CH₃ torsion in dibromo(methyl)borane: the A–E splitting

The CH₃ group of dibromo(methyl)borane (SMILES CB(Br)Br) turns about its C–B bond. In cm⁻¹, on 2π-periodic functions,

H = −5.31 d²/dφ² + V, V = 12(1 − cos 6φ)/2.

V was fitted to MP2/def2-TZVPP energies along a relaxed scan, and F = 5.31 comes from the reduced moment of inertia; the rounded numbers define H.

H mixes the waves exp(imφ) only within a class of m modulo 6. Let E_A and E_E be the lowest levels for m ≡ 0 and m ≡ 1, and bound δ = E_E − E_A. All claims are about this model, not about experiment.

Bounds, including derived ones and any figure marked "at least", are rounded outwards (lower ones down, upper ones up). Widths and ratios come from the printed numbers.

With c = cos 6φ, V = 6 − 6c ≥ 0. The positive function exp(bc) has local energy Hψ/ψ = V + 191.16(bc − b²(1 − c²)). At b = 0.0313 that is 5.812722 − 0.016692c + 0.1872775c², least at c = 0.045, so by Barta's inequality both levels are at least 5.8123.

In plane waves the diagonal is 5.31m² + 6, and m is coupled to m ± 6 by −3. For E_E keep the 3 waves m = −5, 1, 7, whose diagonal entries are 138.75, 11.31, 266.19. The lowest eigenvector of this block is about (0.024, 1.000, 0.012), and gives E_E ≤ 11.204142.

Since V ≥ 0 and E_E ≤ 11.3, on the omitted waves H − E_E is at least the diagonal matrix 5.31m² − 11.3, which is 631.21 at m = −11 and 886.09 at m = 13, and larger beyond. Eliminating them (a Schur complement) therefore takes at most Σₘ H_am H_mb/(5.31m² − 11.3) from the block, as a matrix in a and b. The corners lose 3²/631.21 = 0.014258 at m = −5 and 3²/886.09 = 0.010157 at m = 7. With 11.204131 subtracted from its diagonal, the lowered block has the positive pivots 127.5, 0.03530, 0.0056. So E_E ≥ 11.204131.

Keeping more waves of least |m| in each class gives:

waves | E_A | E_E | δ | width/final δ | time
1 | [5.902, 6.000] | [11.19, 11.32] | [5.19, 5.42] | 0.043 | 4 ms
3 | [5.905878, 5.905885] | [11.204131, 11.204142] | [5.298246, 5.298264] | 3.4×10⁻⁶ | 10 ms
5 | [5.905878, 5.905879] | [11.204131, 11.204132] | [5.298252, 5.298254] | 3.8×10⁻⁷ | 20 ms

Barta's bound misses E_A by 0.094, or 0.018 times δ, and the Schur bound overtakes it with 1 wave. The two levels' brackets separate with 1 wave. For dibromo(methyl)borane the splitting is 158.83 to 158.84 GHz, 0.998 of the free rotor's value 5.31 cm⁻¹.

Changing one thing at a time:

change | waves | E_A | δ | lower end/5.298252
CD₃ (F = 2.68) | 5 | [5.8137, 5.8138] | [2.656, 2.657] | 0.501
CT₃ (F = 1.8) | 5 | [5.7232, 5.7233] | [1.765, 1.766] | 0.333
coefficient 12 lowered to 10 | 5 | [4.9346, 4.9347] | [5.301, 5.302] | 1.00
coefficient 12 raised to 14 | 5 | [6.8719, 6.8720] | [5.294, 5.295] | 0.999

Second-order perturbation theory in the coupling 3 gives 5.31 − (3²/5.31)(1/24 + 1/48 − 2/36) = 5.2982298, which is too low by at least 2.2×10⁻⁵.

Gaps and ratios use the printed bounds unless stated. Intermediate decimals and uncertified values are each rounded from full precision. The final splitting is the row with 5 waves.